# Superexchange as a rigorous lower bound: the out-of-plane π and unpaired electrons of the radical [CH]=C=C=NC with its C1–C2 bond stretched to 1.45 Å

The radical C₄H₄N (SMILES [CH]=C=C=NC, with its heavy atoms numbered from the left), with its C1–C2 bond stretched from 1.23 to 1.45 Å. Its heavy atoms lie in the xy plane. Bond lengths in Å: C3–N 1.22. We keep 5 electrons in 5 atom-centred combinations of ROHF/6-31G orbitals of the doublet, and freeze the other 30. They are 1 = pz(C3), 2 = pz(N), 3 = pz(C1), 4 = pz(C2), 5 = p(C1). Only the Coulomb integrals (pp|qq) and the larger exchange integrals (pq|pq) are kept, and the mean field of the others is included in h.

H = Σ h_pq E_pq + ½ Σ (pq|rs) (E_pq E_rs − δ_qr E_ps), where E_pq = a†_p↑ a_q↑ + a†_p↓ a_q↓. It is defined by these rounded integrals, in units of 10 millihartree, with h_pq = h_qp and (pq|rs) = (qp|rs) = (rs|pq). Any others are zero.
h11 = −151, h22 = −144, h33 = −145, h44 = −151, h55 = −149, h12 = −19, h13 = 2, h14 = −16, h24 = 3, h34 = −13
(11|11) = 64, (11|22) = 36, (11|33) = 18, (11|44) = 33, (11|55) = 23, (22|22) = 74, (22|33) = 13, (22|44) = 20, (22|55) = 17, (33|33) = 60, (33|44) = 32, (33|55) = 47, (44|44) = 63, (44|55) = 30, (55|55) = 48
(35|35) = 3

Proved bounds are rounded outwards, and the gaps between them come from the printed numbers. Means, estimates and other approximate numbers below are rounded one at a time, so a list of them can miss its exact total in the last digit, and one that shows as zero may just be small. The bounds and gains that are used to compare choices come from unrounded coefficients, so a proof with rounded ones can differ from them. Choices that are combined are tuned again together, so their gains do not simply add.

The aim is to bound the lowest energy E of 5 electrons from below, starting from the limit of weak hopping. Write n_p = E_pp, T_pq = E_pq + E_qp and S_p for the spin in orbital p, with numbers in place of subscripts, as in T12.

## Charges, spins and hops

An exchange integral K = (pq|pq) contributes −2K S_p·S_q − ½ K n_p n_q, and also moves a pair between the occupations (n_p, n_q) = (2, 0) and (0, 2) with the amplitude K. Adding K to the energy of each of those two makes that pair hopping a square. Dropping these squares leaves
H ≥ D − 19 T12 + 2 T13 − 16 T14 + 3 T24 − 13 T34 − 6 S3·S5,
where D depends only on the occupations. It is Σ h_pp n_p, plus (pp|pp) for each doubly occupied orbital, plus ((pp|qq) − ½ K) n_p n_q for each p < q, less K where they hold (2, 0) or (0, 2).

Writing the occupations of orbitals 1 to 5 in a row, D is lowest for 11111, where it is −472.5. If the hops t T_pq between two singly occupied orbitals lead to occupations that are higher by Δ and Δ′, second-order perturbation theory lowers their singlet by J ≈ 2t²/Δ + 2t²/Δ′. That is Anderson's superexchange, which is an estimate and not a bound.

| hop | t | rise in D | estimated J |
| --- | --- | --- | --- |
| T12 | −19 | 45 (to 20111), 21 (to 02111) | 50.43 |
| T13 | 2 | 41.5 (to 21011), 46.5 (to 01211) | 0.36 |
| T14 | −16 | 26 (to 21101), 35 (to 01121) | 34.32 |
| T24 | 3 | 32 (to 12101), 65 (to 10121) | 0.84 |
| T34 | −13 | 27.5 (to 11201), 31.5 (to 11021) | 23.02 |

## A trial state

H is small enough to diagonalize numerically, so we use the ground state to choose the total spin and up to six ways to pair the spins. Start from a spin state Φ with the occupations 11111, creating the electrons in the order of their orbitals. A bracket [pq] means that the spins of p and q are ↑↓ − ↓↑, and any other lone spin is up. Then mix in the hops, with amplitudes that are tuned between 0 and twice the estimate −t/Δ, and rounded:
Φ = 10[12][34] − [13][24] − 2[12][35] − [14][25]
X = 0.32 E12 + 0.51 E21 − 0.09 E31 + 0.37 E14 + 0.26 E41 − 0.19 E24 + 0.31 E34 + 0.35 E43
ψ = (1 + X + X²/2) Φ
Summing exactly over its determinants gives, for the main couplings and hops,
⟨S1·S2⟩ ≈ −0.50, ⟨S1·S4⟩ ≈ −0.09, ⟨S3·S4⟩ ≈ −0.52, ⟨S3·S5⟩ ≈ 0.14
⟨T12⟩ ≈ 1.57, ⟨T14⟩ ≈ 0.63, ⟨T34⟩ ≈ 1.35
The hops contribute −57.63 to its energy and the rest of H −459.49, both rounded up, so E ≤ −517.12.

## Completing the square on each hop

When orbitals p and q hold two electrons, T_pq connects only their singlet |s⟩ to |20⟩ and |02⟩, each with the amplitude √2. For any α, α′ > 0 take the vectors x = α|20⟩ + √2 t|s⟩ and y = α′|02⟩ + √2 t|s⟩. The nonnegative operator xx†/α + yy†/α′ is then that part of t T_pq, plus α|20⟩⟨20| + α′|02⟩⟨02| + J|s⟩⟨s|. When they hold one or three electrons, T_pq has the eigenvalues ±1, so t T_pq + |t| ≥ 0. Altogether,
t T_pq ≥ −F(n_p, n_q) − J |s⟩⟨s|, with J = 2t²/α + 2t²/α′,
where F(2, 0) = α, F(0, 2) = α′, F = |t| when n_p + n_q is odd, and F = 0 otherwise. On singly occupied orbitals |s⟩⟨s| = ¼ − S_p·S_q.

A larger α gives a smaller J, but it is taken from the energy of the ionic occupations, which mustn't sink below the rest. So α can be about Δ, less |t| for each other hop that the transfer leaves with an odd number of electrons, plus the spin energy that the transfer destroys. Occupations with two transfers limit the sum of two α, and at a fixed sum, Σ t²/α is least with each α in proportion to |t|. These values were tuned numerically, and each J is rounded up. To allow for rounding, the tuning for a proof keeps 1.5 millihartree to spare on all the occupations but those of Φ.

| hop | Σ of the sizes of the other hops at its ends | α | α′ | J |
| --- | --- | --- | --- | --- |
| T12 | 21 | 59 | 42 | 29.43 |
| T13 | 48 | 20 | 16 | 0.9 |
| T14 | 37 | 33 | 32 | 31.52 |
| T24 | 48 | 25 | 35 | 1.24 |
| T34 | 21 | 34 | 32 | 20.51 |

Now H is at least D − Σ F plus spin terms. These are −J/4 for each hop whose orbitals are both singly occupied, and the Heisenberg model
29.43 S1·S2 + 0.9 S1·S3 + 31.52 S1·S4 + 1.24 S2·S4 + 20.51 S3·S4 − 6 S3·S5

## Bounding the spins

Each S_p·S_q lies between −¾ and ¼, which gives about −64.20. But a spin can't satisfy all its couplings at once, so split the model into clusters and bound each whole. Three spins with the couplings a, b and c have their lowest doublet at −(a + b + c)/4 − ½ √(a² + b² + c² − ab − bc − ca), because adding (a + b + c)/4 leaves an operator whose square is constant on doublets. The formula for three spins also gives the lowest singlet of four spins, with a, b, c = J12 + J34, J13 + J24, J14 + J23 in terms of their couplings. Every level of four spins that isn't a singlet appears among the four states with one spin down.

The α were tuned for the clusters 1234 and 1345, which came from an earlier search like the one below, but with the estimated J. Now search again with the tuned J, among the four connected sets of four spins.

| cluster of spins | its couplings, bounded separately | their mean in ψ | their lowest eigenvalue |
| --- | --- | --- | --- |
| 1234 | −62.70 | −28.02 | −41.78 |
| 1235 | −24.25 | −15.42 | −23.58 |
| 1345 | −41.20 | −14.27 | −27.97 |
| 2345 | −17.81 | −11.31 | −15.72 |

The cluster 1234 gains the most. The table has at most the nine best, and only those are tried below. Clusters that overlap must share the couplings that they have in common, and the best shares are found numerically.
A further cluster would now gain: 1235, 0.15; 1345, 0.75; 2345, 0.20. That is too little, so stop there.

- 29.43 S1·S2 + 0.9 S1·S3 + 31.52 S1·S4 + 1.24 S2·S4 + 20.51 S3·S4 has a, b, c = 49.94, 2.14, 31.52, so the lowest singlet is near −41.78, the lowest state with one spin down near −28.32 and the state with all spins up near 20.90. It is at least −41.78.
- −6 S3·S5 ≥ −1.5

These add up to −43.28, and the lowest eigenvalue of their sum is about −42.14 (computed). With −J/4 for each hop between lone spins, summed and rounded down, the spin terms in 11111 are at least −43.28 − 20.9 = −64.18.

## Checking the occupations

An empty or doubly occupied orbital has no spin, so it drops out of its clusters, and what is left of each is bounded in the same way, rounding down. What remains is a classical problem: to find the lowest total among the 51 ways to occupy the orbitals. The closest contenders are these.

| occupations | D − D(11111) | Σ F | spin terms, at least | total |
| --- | --- | --- | --- | --- |
| 11111 | 0 | 0 | −64.18 | −64.18 |
| 02111 | 21 | 63 | −22.02 | −64.02 |
| 21200 | 27.5 | 89 | 0 | −61.5 |
| 12200 | 34.5 | 96 | 0 | −61.5 |
| 02021 | 44.5 | 106 | 0 | −61.5 |
| 20012 | 48.5 | 111 | 0 | −62.5 |
| 02201 | 56.5 | 117 | 0 | −60.5 |
| 20201 | 64.5 | 126 | 0 | −61.5 |
| 20021 | 84.5 | 146 | 0 | −61.5 |

The other 42 have totals of at least −59.5. Hence E ≥ −472.5 − 64.18 = −536.68.

The lower bound is at most 19.56 below the upper bound. Evaluating each nonnegative part in ψ shows where that slack lies.

| part | slack |
| --- | --- |
| the squares for T12 | 2.16 |
| the squares for T14 | 4.94 |
| the squares for T34 | 3.18 |
| the squares for the weaker hops | 3.85 |
| the squares for pair hopping | 0.00 |
| the bounds on the spin terms | 1.81 |
| occupations whose total isn't the lowest | 3.62 |

## Letting α depend on the other orbitals

A transfer can cost much less once other electrons have moved, and a single α has to respect the cheapest case. The least rise in D for each of the main hops between lone spins, first from 11111 and then from any occupations with one electron at each of its ends, is: T12, 21 and 13; T13, 41.5 and −7; T14, 26 and −4; T24, 32 and 10; T34, 27.5 and −6.

The other orbitals' occupations commute with T_pq, so its squares may depend on them. When they differ from those in 11111, use other values β and β′ in place of α and α′. The singlet then costs 2t²/β + 2t²/β′, and any excess over J, rounded up, becomes F(1, 1).

With everything optimized again and nothing rounded, the bound would be about −535.73 without any β. From there, using β for one hop would gain (computed, not proved): T12, 1.57; T13, 0.02; T14, 2.32; T24, 0.01; T34, 1.99. Doing it for all of these would gain 3.32. A hop can help with others though not alone, so start from all of them, and leave out each in turn, smallest gain first, if nine tenths of that total remains. Do it for T14 and T34.

| hop | α | α′ | J | β, β′ and F(1, 1) |
| --- | --- | --- | --- | --- |
| T12 | 60 | 36 | 32.09 | none |
| T13 | 16 | 22 | 0.87 | none |
| T14 | 46 | 46 | 22.27 | 35, 37, 6.2 |
| T24 | 28 | 36 | 1.15 | none |
| T34 | 34 | 38 | 18.84 | 29, 31, 3.72 |

The clusters become
- 32.09 S1·S2 + 0.87 S1·S3 + 22.27 S1·S4 + 1.15 S2·S4 + 18.84 S3·S4 has a, b, c = 50.93, 2.02, 22.27, so the lowest singlet is near −40.09, the lowest state with one spin down near −24.38 and the state with all spins up near 18.81. It is at least −40.09.
- −6 S3·S5 ≥ −1.5

With −J/4 for each hop between lone spins, summed and rounded down, the spin terms in 11111 are at least −41.59 − 18.81 = −60.4.

| occupations | D − D(11111) | Σ F | spin terms, at least | total |
| --- | --- | --- | --- | --- |
| 11111 | 0 | 0 | −60.4 | −60.4 |
| 11012 | 2.5 | 21.2 | −41.45 | −60.15 |
| 02111 | 21 | 60.72 | −20.34 | −60.06 |
| 11201 | 27.5 | 55 | −32.1 | −59.6 |
| 02210 and one more with the same numbers | 30.5 | 90 | 0 | −59.5 |
| 11021 | 31.5 | 59 | −32.1 | −59.6 |
| 12200 | 34.5 | 94 | 0 | −59.5 |
| 02021 | 44.5 | 104 | 0 | −59.5 |
| 20111 | 45 | 84.72 | −20.34 | −60.06 |
| 20012 | 48.5 | 108 | 0 | −59.5 |

The other 40 have totals of at least −59.5. Hence E ≥ −472.5 − 60.4 = −532.9.

The lower bound is at most 15.78 below the upper bound. Evaluating each nonnegative part in ψ shows where that slack lies.

| part | slack |
| --- | --- |
| the squares for T12 | 3.04 |
| the squares for T14 | 3.55 |
| the squares for T34 | 2.74 |
| the squares for the weaker hops | 4.06 |
| the squares for pair hopping | 0.00 |
| the bounds on the spin terms | 1.17 |
| occupations whose total isn't the lowest | 1.23 |
| rounding of the total and of the rows above | −0.01 |

## Result

So −532.90 ≤ E ≤ −517.12 is proved for this Hamiltonian. The window is 15.78 wide (about 158 millihartree). Diagonalizing in floating point gives E ≈ −519.41, which isn't part of the proof.

# The same method for the out-of-plane π and unpaired electrons of the radical [CH]=C=C=NC with its C1–C2 bond stretched to 1.70 Å

The radical C₄H₄N (SMILES [CH]=C=C=NC, with its heavy atoms numbered from the left), with its C1–C2 bond stretched from 1.23 to 1.70 Å. Its heavy atoms lie in the xy plane. Bond lengths in Å: C3–N 1.22. We keep 5 electrons in 5 atom-centred combinations of ROHF/6-31G orbitals of the doublet, and freeze the other 30. They are 1 = pz(C3), 2 = pz(N), 3 = pz(C1), 4 = pz(C2), 5 = p(C1). Only the Coulomb integrals (pp|qq) and the larger exchange integrals (pq|pq) are kept, and the mean field of the others is included in h.

H = Σ h_pq E_pq + ½ Σ (pq|rs) (E_pq E_rs − δ_qr E_ps), where E_pq = a†_p↑ a_q↑ + a†_p↓ a_q↓. It is defined by these rounded integrals, in units of 10 millihartree, with h_pq = h_qp and (pq|rs) = (qp|rs) = (rs|pq). Any others are zero.
h11 = −145, h22 = −140, h33 = −143, h44 = −145, h55 = −147, h12 = −19, h13 = 2, h14 = −16, h24 = 3, h34 = −9
(11|11) = 64, (11|22) = 36, (11|33) = 17, (11|44) = 33, (11|55) = 19, (22|22) = 74, (22|33) = 13, (22|44) = 20, (22|55) = 14, (33|33) = 58, (33|44) = 28, (33|55) = 50, (44|44) = 61, (44|55) = 28, (55|55) = 55
(35|35) = 3

The aim is to bound the lowest energy E of 5 electrons from below, starting from the limit of weak hopping.

## Charges, spins and hops

An exchange integral K = (pq|pq) contributes −2K S_p·S_q − ½ K n_p n_q, and also moves a pair between the occupations (n_p, n_q) = (2, 0) and (0, 2) with the amplitude K. Adding K to the energy of each of those two makes that pair hopping a square. Dropping these squares leaves
H ≥ D − 19 T12 + 2 T13 − 16 T14 + 3 T24 − 9 T34 − 6 S3·S5,
where D depends only on the occupations. It is Σ h_pp n_p, plus (pp|pp) for each doubly occupied orbital, plus ((pp|qq) − ½ K) n_p n_q for each p < q, less K where they hold (2, 0) or (0, 2).

Writing the occupations of orbitals 1 to 5 in a row, D is lowest for 11111, where it is −463.5.

| hop | t | rise in D | estimated J |
| --- | --- | --- | --- |
| T12 | −19 | 45 (to 20111), 21 (to 02111) | 50.43 |
| T13 | 2 | 43.5 (to 21011), 44.5 (to 01211) | 0.36 |
| T14 | −16 | 27 (to 21101), 32 (to 01121) | 34.96 |
| T24 | 3 | 33 (to 12101), 62 (to 10121) | 0.84 |
| T34 | −9 | 29.5 (to 11201), 33.5 (to 11021) | 10.33 |

## A trial state

H is small enough to diagonalize numerically, so we use the ground state to choose the total spin and up to six ways to pair the spins. Start from a spin state Φ with the occupations 11111, creating the electrons in the order of their orbitals. A bracket [pq] means that the spins of p and q are ↑↓ − ↓↑, and any other lone spin is up. Then mix in the hops, with amplitudes that are tuned between 0 and twice the estimate −t/Δ, and rounded:
Φ = 10[12][34] − 4[14][25] + 3[24][35]
X = 0.34 E12 + 0.54 E21 − 0.09 E31 + 0.4 E14 + 0.31 E41 − 0.18 E24 + 0.23 E34 + 0.27 E43
ψ = (1 + X + X²/2) Φ
Summing exactly over its determinants gives, for the main couplings and hops,
⟨S1·S2⟩ ≈ −0.45, ⟨S1·S4⟩ ≈ −0.17, ⟨S3·S4⟩ ≈ −0.49, ⟨S3·S5⟩ ≈ 0.17
⟨T12⟩ ≈ 1.52, ⟨T14⟩ ≈ 0.82, ⟨T34⟩ ≈ 1.04
The hops contribute −51.31 to its energy and the rest of H −451.69, both rounded up, so E ≤ −503.00.

## Completing the square on each hop

These values were tuned numerically, and each J is rounded up.

| hop | Σ of the sizes of the other hops at its ends | α | α′ | J |
| --- | --- | --- | --- | --- |
| T12 | 21 | 55 | 42 | 30.32 |
| T13 | 44 | 20 | 14 | 0.98 |
| T14 | 33 | 38 | 34 | 28.54 |
| T24 | 44 | 30 | 42 | 1.03 |
| T34 | 21 | 27 | 24 | 12.75 |

Now H is at least D − Σ F plus spin terms. These are −J/4 for each hop whose orbitals are both singly occupied, and the Heisenberg model
30.32 S1·S2 + 0.98 S1·S3 + 28.54 S1·S4 + 1.03 S2·S4 + 12.75 S3·S4 − 6 S3·S5

## Bounding the spins

Each S_p·S_q lies between −¾ and ¼, which gives about −56.72. But a spin can't satisfy all its couplings at once, so split the model into clusters and bound each whole.

The α were tuned for the clusters 1234 and 1345, which came from an earlier search like the one below, but with the estimated J. Now search again with the tuned J, among the four connected sets of four spins.

| cluster of spins | its couplings, bounded separately | their mean in ψ | their lowest eigenvalue |
| --- | --- | --- | --- |
| 1234 | −55.22 | −24.45 | −36.44 |
| 1235 | −24.98 | −14.57 | −24.25 |
| 1345 | −33.20 | −11.93 | −23.96 |
| 2345 | −11.84 | −7.19 | −10.04 |

The cluster 1234 gains the most. The table has at most the nine best, and only those are tried below.
A further cluster would now gain: 1235, 0.15; 1345, 0.68; 2345, 0.16. That is too little, so stop there.

- 30.32 S1·S2 + 0.98 S1·S3 + 28.54 S1·S4 + 1.03 S2·S4 + 12.75 S3·S4 has a, b, c = 43.07, 2.01, 28.54, so the lowest singlet is near −36.44, the lowest state with one spin down near −27.38 and the state with all spins up near 18.41. It is at least −36.44.
- −6 S3·S5 ≥ −1.5

These add up to −37.94, and the lowest eigenvalue of their sum is about −36.95 (computed). With −J/4 for each hop between lone spins, summed and rounded down, the spin terms in 11111 are at least −37.94 − 18.41 = −56.35.

## Checking the occupations

What remains is a classical problem: to find the lowest total among the 51 ways to occupy the orbitals. The closest contenders are these.

| occupations | D − D(11111) | Σ F | spin terms, at least | total |
| --- | --- | --- | --- | --- |
| 11111 | 0 | 0 | −56.35 | −56.35 |
| 02111 | 21 | 63 | −14.26 | −56.26 |
| 02210 | 29.5 | 84 | 0 | −54.5 |
| 21200 | 32.5 | 87 | 0 | −54.5 |
| 12200 | 39.5 | 94 | 0 | −54.5 |
| 02021 | 45.5 | 100 | 0 | −54.5 |
| 20012 | 48.5 | 103 | 0 | −54.5 |
| 02201 | 59.5 | 113 | 0 | −53.5 |
| 20201 | 65.5 | 120 | 0 | −54.5 |
| 20021 | 87.5 | 141 | 0 | −53.5 |

The other 41 have totals of at least −52.68. Hence E ≥ −463.5 − 56.35 = −519.85.

The lower bound is at most 16.85 below the upper bound.

| part | slack |
| --- | --- |
| the squares for T12 | 2.12 |
| the squares for T14 | 3.97 |
| the squares for T34 | 2.88 |
| the squares for the weaker hops | 3.64 |
| the squares for pair hopping | 0.00 |
| the bounds on the spin terms | 1.10 |
| occupations whose total isn't the lowest | 3.13 |
| rounding of the total and of the rows above | 0.01 |

## Letting α depend on the other orbitals

The least rise in D for each of the main hops between lone spins, first from 11111 and then from any occupations with one electron at each of its ends, is: T12, 21 and 12; T13, 43.5 and −12; T14, 27 and 0; T24, 33 and 15; T34, 29.5 and −10.

The other orbitals' occupations commute with T_pq, so its squares may depend on them. When they differ from those in 11111, use other values β and β′ in place of α and α′.

With everything optimized again and nothing rounded, the bound would be about −519.27 without any β. From there, using β for one hop would gain (computed, not proved): T12, 1.55; T13, 0.01; T14, 1.59; T24, 0.01; T34, 2.19. Doing it for all of these would gain 3.03. A hop can help with others though not alone, so start from all of them, and leave out each in turn, smallest gain first, if nine tenths of that total remains. Do it for T14 and T34.

| hop | α | α′ | J | β, β′ and F(1, 1) |
| --- | --- | --- | --- | --- |
| T12 | 59 | 35 | 32.87 | none |
| T13 | 13 | 18 | 1.06 | none |
| T14 | 44 | 44 | 23.28 | 39, 41, 2.34 |
| T24 | 35 | 46 | 0.91 | none |
| T34 | 29 | 33 | 10.5 | 19, 20, 6.13 |

The clusters become
- 32.87 S1·S2 + 1.06 S1·S3 + 23.28 S1·S4 + 0.91 S2·S4 + 10.5 S3·S4 has a, b, c = 43.37, 1.97, 23.28, so the lowest singlet is near −35.08, the lowest state with one spin down near −26.52 and the state with all spins up near 17.16. It is at least −35.09.
- −6 S3·S5 ≥ −1.5

With −J/4 for each hop between lone spins, summed and rounded down, the spin terms in 11111 are at least −36.59 − 17.16 = −53.75.

| occupations | D − D(11111) | Σ F | spin terms, at least | total |
| --- | --- | --- | --- | --- |
| 11111 | 0 | 0 | −53.75 | −53.75 |
| 11012 | 2.5 | 13.34 | −42.74 | −53.58 |
| 02111 | 21 | 62.13 | −12.01 | −53.14 |
| 21101 | 27 | 77 | −1.5 | −51.5 |
| 11201 | 29.5 | 50 | −32.88 | −53.38 |
| 02210 | 29.5 | 81 | 0 | −51.5 |
| 11021 | 33.5 | 54 | −32.88 | −53.38 |
| 12200 | 39.5 | 91 | 0 | −51.5 |
| 20111 | 45 | 86.13 | −12.01 | −53.14 |
| 20012 | 48.5 | 100 | 0 | −51.5 |

The other 41 have totals of at least −51.5. Hence E ≥ −463.5 − 53.75 = −517.25.

The lower bound is at most 14.25 below the upper bound.

| part | slack |
| --- | --- |
| the squares for T12 | 2.86 |
| the squares for T14 | 3.02 |
| the squares for T34 | 2.50 |
| the squares for the weaker hops | 3.85 |
| the squares for pair hopping | 0.00 |
| the bounds on the spin terms | 0.89 |
| occupations whose total isn't the lowest | 1.12 |
| rounding of the total and of the rows above | 0.01 |

## Result

So −517.25 ≤ E ≤ −503.00 is proved for this Hamiltonian. The window is 14.25 wide (about 143 millihartree). Diagonalizing in floating point gives E ≈ −504.42, which isn't part of the proof.

# The same method for the out-of-plane π and unpaired electrons of the radical [CH]=C=C=NC with its C1–C2 bond stretched to 2.05 Å

The radical C₄H₄N (SMILES [CH]=C=C=NC, with its heavy atoms numbered from the left), with its C1–C2 bond stretched from 1.23 to 2.05 Å. Bond lengths in Å: C3–N 1.22. We keep 5 electrons in 5 atom-centred combinations of ROHF/6-31G orbitals of the doublet, and freeze the other 30. They are 1 = p(C3), 2 = p(N), 3 = p(C1), 4 = p(C2), 5 = sp(C1). Only the Coulomb integrals (pp|qq) and the larger exchange integrals (pq|pq) are kept, and the mean field of the others is included in h.

H = Σ h_pq E_pq + ½ Σ (pq|rs) (E_pq E_rs − δ_qr E_ps), where E_pq = a†_p↑ a_q↑ + a†_p↓ a_q↓. It is defined by these rounded integrals, in units of 10 millihartree, with h_pq = h_qp and (pq|rs) = (qp|rs) = (rs|pq). Any others are zero.
h11 = −138, h22 = −134, h33 = −142, h44 = −134, h55 = −149, h12 = −19, h13 = 1, h14 = −16, h24 = 3, h34 = −5
(11|11) = 64, (11|22) = 36, (11|33) = 15, (11|44) = 33, (11|55) = 17, (22|22) = 74, (22|33) = 12, (22|44) = 20, (22|55) = 13, (33|33) = 56, (33|44) = 25, (33|55) = 49, (44|44) = 61, (44|55) = 26, (55|55) = 57
(35|35) = 4

The aim is to bound the lowest energy E of 5 electrons from below, starting from the limit of weak hopping.

## Charges, spins and hops

An exchange integral K = (pq|pq) contributes −2K S_p·S_q − ½ K n_p n_q, and also moves a pair between the occupations (n_p, n_q) = (2, 0) and (0, 2) with the amplitude K. Adding K to the energy of each of those two makes that pair hopping a square. Dropping these squares leaves
H ≥ D − 19 T12 + T13 − 16 T14 + 3 T24 − 5 T34 − 8 S3·S5,
where D depends only on the occupations. It is Σ h_pp n_p, plus (pp|pp) for each doubly occupied orbital, plus ((pp|qq) − ½ K) n_p n_q for each p < q, less K where they hold (2, 0) or (0, 2).

Writing the occupations of orbitals 1 to 5 in a row, D is lowest for 11111, where it is −453.

| hop | t | rise in D | estimated J |
| --- | --- | --- | --- |
| T12 | −19 | 44 (to 20111), 22 (to 02111) | 49.23 |
| T13 | 1 | 55 (to 21011), 35 (to 01211) | 0.09 |
| T14 | −16 | 24 (to 21101), 35 (to 01121) | 35.96 |
| T24 | 3 | 31 (to 12101), 64 (to 10121) | 0.86 |
| T34 | −5 | 18 (to 11201), 49 (to 11021) | 3.80 |

## A trial state

H is small enough to diagonalize numerically, so we use the ground state to choose the total spin and up to six ways to pair the spins. Start from a spin state Φ with the occupations 11111, creating the electrons in the order of their orbitals. A bracket [pq] means that the spins of p and q are ↑↓ − ↓↑, and any other lone spin is up. Then mix in the hops, with amplitudes that are tuned between 0 and twice the estimate −t/Δ, and rounded:
Φ = 10[12][34] − 5[14][25] + 3[24][35] − 2[12][35]
X = 0.39 E12 + 0.57 E21 − 0.06 E31 + 0.48 E14 + 0.33 E41 − 0.19 E24 + 0.19 E34 + 0.11 E43
ψ = (1 + X + X²/2) Φ
Summing exactly over its determinants gives, for the main couplings and hops,
⟨S1·S2⟩ ≈ −0.41, ⟨S1·S4⟩ ≈ −0.20, ⟨S3·S5⟩ ≈ 0.24
⟨T12⟩ ≈ 1.49, ⟨T14⟩ ≈ 0.96, ⟨T34⟩ ≈ 0.53
The hops contribute −46.374 to its energy and the rest of H −443.418, both rounded up, so E ≤ −489.79.

## Completing the square on each hop

These values were tuned numerically, and each J is rounded up.

| hop | Σ of the sizes of the other hops at its ends | α | α′ | J |
| --- | --- | --- | --- | --- |
| T12 | 20 | 50 | 43 | 31.24 |
| T13 | 40 | 18 | 10 | 0.32 |
| T14 | 28 | 35 | 45 | 26.01 |
| T24 | 40 | 30 | 61 | 0.9 |
| T34 | 20 | 14 | 18 | 6.35 |

Now H is at least D − Σ F plus spin terms. These are −J/4 for each hop whose orbitals are both singly occupied, and the Heisenberg model
31.24 S1·S2 + 0.32 S1·S3 + 26.01 S1·S4 + 0.9 S2·S4 + 6.35 S3·S4 − 8 S3·S5

## Bounding the spins

Each S_p·S_q lies between −¾ and ¼, which gives about −50.62. But a spin can't satisfy all its couplings at once, so split the model into clusters and bound each whole.

The α were tuned for the clusters 1234 and 1345, which came from an earlier search like the one below, but with the estimated J. Now search again with the tuned J, among the four connected sets of four spins.

| cluster of spins | its couplings, bounded separately | their mean in ψ | their lowest eigenvalue |
| --- | --- | --- | --- |
| 1234 | −48.62 | −20.34 | −32.30 |
| 1235 | −25.67 | −14.64 | −25.43 |
| 1345 | −26.51 | −9.63 | −21.78 |
| 2345 | −7.44 | −4.22 | −5.91 |

The cluster 1234 gains the most. The table has at most the nine best, and only those are tried below.
A further cluster would now gain: 1235, 0.14; 1345, 0.65; 2345, 0.16. That is too little, so stop there.

- 31.24 S1·S2 + 0.32 S1·S3 + 26.01 S1·S4 + 0.9 S2·S4 + 6.35 S3·S4 has a, b, c = 37.59, 1.22, 26.01, so the lowest singlet is near −32.30, the lowest state with one spin down near −27.47 and the state with all spins up near 16.21. It is at least −32.3.
- −8 S3·S5 ≥ −2

These add up to −34.3, and the lowest eigenvalue of their sum is about −33.48 (computed). With −J/4 for each hop between lone spins, summed and rounded down, the spin terms in 11111 are at least −34.3 − 16.21 = −50.51.

## Checking the occupations

What remains is a classical problem: to find the lowest total among the 51 ways to occupy the orbitals. The closest contenders are these.

| occupations | D − D(11111) | Σ F | spin terms, at least | total |
| --- | --- | --- | --- | --- |
| 11111 | 0 | 0 | −50.51 | −50.51 |
| 11201 | 18 | 34 | −31.24 | −47.24 |
| 02111 | 22 | 63 | −8.36 | −49.36 |
| 21002 | 28 | 75 | 0 | −47 |
| 01022 | 37 | 85 | 0 | −48 |
| 02201 | 50 | 97 | 0 | −47 |
| 20201 | 52 | 99 | 0 | −47 |
| 10022 | 67 | 115 | 0 | −48 |

The other 43 have totals of at least −46.13. Hence E ≥ −453 − 50.51 = −503.51.

The lower bound is at most 13.72 below the upper bound.

| part | slack |
| --- | --- |
| the squares for T12 | 1.91 |
| the squares for T14 | 2.42 |
| the squares for T34 | 2.30 |
| the squares for the weaker hops | 3.04 |
| the squares for pair hopping | 0.00 |
| the bounds on the spin terms | 1.06 |
| occupations whose total isn't the lowest | 2.98 |
| rounding of the total and of the rows above | 0.01 |

## Letting α depend on the other orbitals

The least rise in D for each of the main hops between lone spins, first from 11111 and then from any occupations with one electron at each of its ends, is: T12, 22 and 12; T13, 35 and −23; T14, 24 and −2; T24, 31 and 15; T34, 18 and −25.

The other orbitals' occupations commute with T_pq, so its squares may depend on them. When they differ from those in 11111, use other values β and β′ in place of α and α′.

With everything optimized again and nothing rounded, the bound would be about −502.51 without any β. From there, using β for one hop would gain (computed, not proved): T12, 2.09; T13, 0.00; T14, 1.48; T24, 0.00; T34, 1.26. Doing it for all of these would gain 3.33. A hop can help with others though not alone, so start from all of them, and leave out each in turn, smallest gain first, if nine tenths of that total remains. Do it for T12, T14 and T34.

| hop | α | α′ | J | β, β′ and F(1, 1) |
| --- | --- | --- | --- | --- |
| T12 | 61 | 39 | 30.35 | 49, 46, 0.09 |
| T13 | 16 | 7 | 0.42 | none |
| T14 | 40 | 51 | 22.84 | 35, 44, 3.43 |
| T24 | 30 | 60 | 0.9 | none |
| T34 | 13 | 44 | 4.99 | 12, 16, 2.31 |

The clusters become
- 30.35 S1·S2 + 0.42 S1·S3 + 22.84 S1·S4 + 0.9 S2·S4 + 4.99 S3·S4 has a, b, c = 35.34, 1.32, 22.84, so the lowest singlet is near −29.78, the lowest state with one spin down near −25.84 and the state with all spins up near 14.88. It is at least −29.78.
- −8 S3·S5 ≥ −2

With −J/4 for each hop between lone spins, summed and rounded down, the spin terms in 11111 are at least −31.78 − 14.88 = −46.66.

| occupations | D − D(11111) | Σ F | spin terms, at least | total |
| --- | --- | --- | --- | --- |
| 11111 | 0 | 0 | −46.66 | −46.66 |
| 11012 | 3 | 9.52 | −40.31 | −46.83 |
| 11201 | 18 | 33.09 | −30.36 | −45.45 |
| 02111 | 22 | 61.31 | −7 | −46.31 |
| 21101 | 24 | 68 | −2 | −46 |
| 02012 | 24 | 70 | 0 | −46 |
| 02210 | 31 | 77 | 0 | −46 |
| 01121 | 35 | 79 | −2 | −46 |
| 20111 | 44 | 83.31 | −7 | −46.31 |
| 11021 | 49 | 64.09 | −30.36 | −45.45 |

The other 41 have totals of at least −45. Hence E ≥ −453 − 46.83 = −499.83.

The lower bound is at most 10.04 below the upper bound.

| part | slack |
| --- | --- |
| the squares for T12 | 1.63 |
| the squares for T14 | 1.86 |
| the squares for T34 | 2.02 |
| the squares for the weaker hops | 3.01 |
| the squares for pair hopping | 0.00 |
| the bounds on the spin terms | 0.83 |
| occupations whose total isn't the lowest | 0.69 |

## Result

So −499.83 ≤ E ≤ −489.79 is proved for this Hamiltonian. The window is 10.04 wide (about 100 millihartree). Diagonalizing in floating point gives E ≈ −490.48, which isn't part of the proof.